Exactly solvable pieces for the spin-1/2 Heisenberg model on the frustrated bilayer kagome lattice, J = (1, 1, 1)

Spins 1/2 sit on the infinite frustrated bilayer kagome lattice. Its 2D cell has six sites (A1 to A6), and A3(−1,1) is A3 shifted by (−1,1) cells. Each cell's 27 bonds form three symmetry classes:
class 1, J₁ = 1: A1–A3, A1–A3(−1,1), A1–A5, A1–A5(0,1), A2–A4, A2–A4(1,−1), A2–A6, A2–A6(1,0), A3–A5, A3–A5(1,0), A4–A6, A4–A6(0,1) (in a layer, making separate nets)
class 2, J₂ = 1: A1–A4, A2–A3, A5–A6 (rungs, making dimers)
class 3, J₃ = 1: A1–A2, A1–A2(−1,1), A1–A6, A1–A6(0,1), A2–A5, A2–A5(1,0), A3–A4, A3–A4(1,−1), A3–A6, A3–A6(1,0), A4–A5, A4–A5(0,1) (diagonals between the layers, making a connected net)
H = Σ J Sᵢ·Sⱼ counts each bond once, with ħ = 1. Bound the ground-state energy per site, e.

Decimal bounds are rounded outwards (lower ones down, upper ones up). Gaps and percentages come from the printed numbers.

Let cₖ be the mean of ⟨S·S⟩ over class k. The classes have 2, 1/2 and 2 bonds per site, so e = 2c₁ + (1/2)c₂ + 2c₃. An operator inequality on a small piece, averaged over its symmetry copies, constrains c₁, c₂ and c₃ in any state. Minimizing e under such constraints gives a lower bound. A piece's sites are numbered as listed, and a sum of spins shares its letter with its quantum number.

Single bonds allow −3/4 ≤ c₁, c₂, c₃ ≤ 1/4, so e ≥ −27/8, with the optimum c = (−3/4, −3/4, −3/4).

Stars.
(a) On the nine-arm star {A1, A2, A3, A4, A5, A6, A5(0,1), A6(0,1), A2(−1,1), A3(−1,1)}, K = S₂+…+S₁₀ and T = S₁+K give S₁·K = (1/2)T(T+1) − (1/2)K(K+1) − 3/8, with minimum −11/4 at (K, T) = (9/2, 4) (next −9/4 at (7/2, 3), then −7/4 at (5/2, 2)). Its bonds 1–3, 1–5, 1–7, 1–10 (class 1), 1–4 (class 2) and 1–2, 1–6, 1–8, 1–9 (class 3) give 4c₁ + c₂ + 4c₃ ≥ −11/4, which the last optimum's −27/4 violates.
By (a), e = (1/2)(4c₁ + c₂ + 4c₃) ≥ −11/8, now at c = (−3/8, −1/4, −1/4).

Simplices.
(b) On the triangle {A1, A3, A5}, T = S₁+S₂+S₃ gives S₁·S₂ + S₁·S₃ + S₂·S₃ = (1/2)T(T+1) − 9/8, with minimum −3/4 at T = 1/2 (next 3/4 at 3/2). Its three bonds of class 1 give 3c₁ ≥ −3/4, which the last optimum's −9/8 violates.
(c) The triangle {A1, A2, A6} has the levels of (b). Its bonds 2–3 (class 1) and 1–2, 1–3 (class 3) give c₁ + 2c₃ ≥ −3/4, which the last optimum's −7/8 violates.
(d) On the 5-site simplex {A1, A2, A4, A5, A6}, T = S₁+…+S₅ gives (the sum of all pairs' products among S₁, S₂, S₃, S₄, S₅) = (1/2)T(T+1) − 15/8, with minimum −3/2 at T = 1/2 (next 0 at 3/2, then 5/2 at 5/2). Its bonds 1–4, 2–3, 2–5, 3–5 (class 1), 1–3, 4–5 (class 2) and 1–2, 1–5, 2–4, 3–4 (class 3) give 4c₁ + 2c₂ + 4c₃ ≥ −3/2, which the last optimum's −3 violates.
By (b), (c) and (d), e = (1/6)(3c₁) + (1/2)(c₁ + 2c₃) + (1/4)(4c₁ + 2c₂ + 4c₃) ≥ −1/8 − 3/8 − 3/8 = −7/8, now at c = (−1/4, 1/4, −1/4).

Complete multipartite pieces gain nothing, as c = (−1/4, 1/4, −1/4) still satisfies all 17 inequalities kept for these pieces, which aren't listed here.

Pieces with weighted inner bonds.
(e) On the 9-site piece {A1, A2, A3, A5, A6, A5(0,1), A6(0,1), A2(−1,1), A3(−1,1)}, K = S₂+S₃+S₄+S₅, L = S₆+S₇+S₈+S₉, M = K+L and T = S₁+M give 2S₁·M + S₆·S₇ + S₆·S₈ + S₆·S₉ + S₇·S₈ + S₇·S₉ + S₈·S₉ + S₂·S₃ + S₂·S₄ + S₂·S₅ + S₃·S₄ + S₃·S₅ + S₄·S₅ = T(T+1) − M(M+1) + (1/2)L(L+1) + (1/2)K(K+1) − 15/4, with minimum −4 at (K, L, M, T) = (0, 1, 1, 1/2) and (1, 1, 2, 3/2) (next −3), up to swapping like groups of sites. Its eight class-1, four class-2 and eight class-3 bonds, counted with their weights, give 12c₁ + 4c₂ + 12c₃ ≥ −4, which the last optimum's −5 violates.
(f) On the 9-site piece {A1, A2, A3, A5, A6, A5(0,1), A6(0,1), A2(−1,1), A3(−1,1)}, K = S₂+S₃+S₄+S₅, L = S₆+S₇+S₈+S₉, M = K+L and T = S₁+M give 4S₁·M + S₆·S₇ + S₆·S₈ + S₆·S₉ + S₇·S₈ + S₇·S₉ + S₈·S₉ + S₂·S₃ + S₂·S₄ + S₂·S₅ + S₃·S₄ + S₃·S₅ + S₄·S₅ = 2T(T+1) − 2M(M+1) + (1/2)L(L+1) + (1/2)K(K+1) − 9/2, with minimum −7 at (K, L, M, T) = (1, 1, 2, 3/2), (1, 2, 3, 5/2) and (2, 2, 4, 7/2) (next −6 at (0, 1, 1, 1/2) and (0, 2, 2, 3/2)), up to swapping like groups of sites. Its eight class-1, four class-2 and eight class-3 bonds, counted with their weights, give 20c₁ + 4c₂ + 20c₃ ≥ −7, which the last optimum's −9 violates.
By (e) and (f), e = (1/16)(12c₁ + 4c₂ + 12c₃) + (1/16)(20c₁ + 4c₂ + 20c₃) ≥ −1/4 − 7/16 = −11/16, now at c = (−1/8, 1/8, −1/4).

Trial states give upper bounds.
Point the spins in a plane, with A1 at 0°, A2 at 120°, A3 at 120°, A4 at 0°, A5 at 240°, A6 at 240° in every cell. Then c₁ = (1/4)cos 120°, c₂ = (1/4)cos 0° and c₃ = (1/4)cos 120°, so e ≤ −3/8 = −0.375.
Put A4, A5 and A6 down and A1, A2 and A3 up in every cell. Then 8 of 12, 1 of 3 and 8 of 12 bonds are antiparallel, so c = (−1/12, 1/12, −1/12) and e ≤ −7/24 < −0.2916.
On each antiparallel bond of class 1 or 3, with i up and j down, now apply exp(−2iθ SˣᵢSʸⱼ), and write s = sin θ, u = cos θ. These gates commute, and a partner of spin S shortens a site's mean spin by u^(2S). Summing 2S over a site's partners gives m = 4 (A1, A4) and 6 (A2, A3, A5, A6). With g = uᵐ⁻¹, a gated bond's ⟨S·S⟩ is multiplied by gᵢgⱼ + s(gᵢ + gⱼ), and any other's by u^(2S) for each partner that its ends don't share:
  c₁ = (1/12)u⁶ − (1/12)u⁸ − (1/12)u¹⁰ − (1/12)su³ − (1/4)su⁵
  c₂ = 1/6 − (1/12)u⁸
  c₃ = (1/12)u⁶ − (1/12)u⁸ − (1/12)u¹⁰ − (1/12)su³ − (1/4)su⁵
At s = 0.25, c ≈ (−0.12816, 0.10229, −0.12816) and e ≤ −0.4614.
Or isolate the braced square {A5, A6, A1, A2(−1,0)} and the bond {A3, A4}, repeated in every cell. Rotation-averaged ground states make all other bonds vanish. On {A5, A6, A1, A2(−1,0)}, K = S₃+S₄ and T = S₁+S₂+K give S₁·S₂ + S₁·K + S₂·K = (1/2)T(T+1) − (1/2)K(K+1) − 3/4, with minimum −7/4 at (K, T) = (1, 0). So e ≤ (−7/4 − 3/4)/6 = −5/12 < −0.4166.

Each row keeps the pieces above it, except in the last column. Gaps run from the exact fractions above to the −0.4614 of the gated state, relative to its magnitude.
pieces added | inequalities kept for these pieces (the strongest for each left side) | e ≥ | gap | e ≥ from these and single bonds
single bonds | 6 | −3.3750 | 631% | −3.3750
stars | 19 | −1.3750 | 198% | −1.3750
simplices | 6 | −0.8750 | 90% | −0.8750
complete multipartite pieces | 17 | −0.8750 | 90% | −0.8750
pieces with weighted inner bonds | 303 | −0.6875 | 49% | −0.6875
The last column also rests on:
  4c₁ + c₂ + 4c₃ ≥ −7/4, from equal weights on the triangular bipyramid {A2, A3, A5, A1, A4}
  for complete multipartite pieces, e = (1/2)(4c₁ + c₂ + 4c₃) ≥ −7/8
Of the inequalities kept in all rows together, 338 aren't printed above, as no bound in the table needs them.

So −0.6875 ≤ e ≤ −0.4614. The gated state leaves slack 1.3333 in (e) and 2.2828 in (f). Multiplied by 1/16 and 1/16, that is 37% and 63% of the gap of 0.2261. With e ≤ −0.4614, single bonds and the lettered inequalities force c₁ ≥ −0.250; c₂ ≥ −0.578; −0.500 ≤ c₃ ≤ 0.164.

Varying J₃ alone also uses:
  2c₁ + 8c₃ ≥ −5/2, from weights 2 (1–2, 1–3, 1–4, 1–5) and 1 (2–3, 4–5) on the bow tie {A1, A2, A6, A6(0,1), A2(−1,1)}
  10c₁ + 2c₂ ≥ −3, from weights 2 (1–2, 1–3, 1–4, 1–5, 1–6) and 1 (3–4, 5–6) on the 6-site piece {A1, A4, A3, A5, A5(0,1), A3(−1,1)}
  6c₁ + 5c₂ + 20c₃ ≥ −29/4, from weights 5 (1–2, 1–3, 1–4, 1–5, 1–6) and 1 (2–3, 2–4, 2–5, 2–6, 3–4, 5–6) on the 6-site piece {A1, A4, A2, A6, A6(0,1), A2(−1,1)}
  8c₁ + 12c₃ ≥ −4, from weights 2 (1–2, 1–3, 1–4, 1–5, 1–6, 1–7, 1–8, 1–9) and 1 (2–3, 4–5, 6–7, 8–9) on the four-triangle windmill {A1, A2, A5, A3, A6, A5(0,1), A2(−1,1), A6(0,1), A3(−1,1)}
The bound is then a broken line:
J₃ | optimal c | e ≥
0 to 1/6 | (−3/20, −3/4, 3/20) | −27/40 + (3/10)J₃
1/6 to 3/4 | (−1/4, −1/4, 0) | −5/8
3/4 to 1 | (−1/4, 1/8, −1/8) | −7/16 − (1/4)J₃
1 to 9/8 | (−1/8, 1/8, −1/4) | −3/16 − (1/2)J₃
9/8 to 7/4 | (−1/20, 1/20, −3/10) | −3/40 − (3/5)J₃
7/4 to 2 | (11/164, −35/164, −27/82) | 9/328 − (27/41)J₃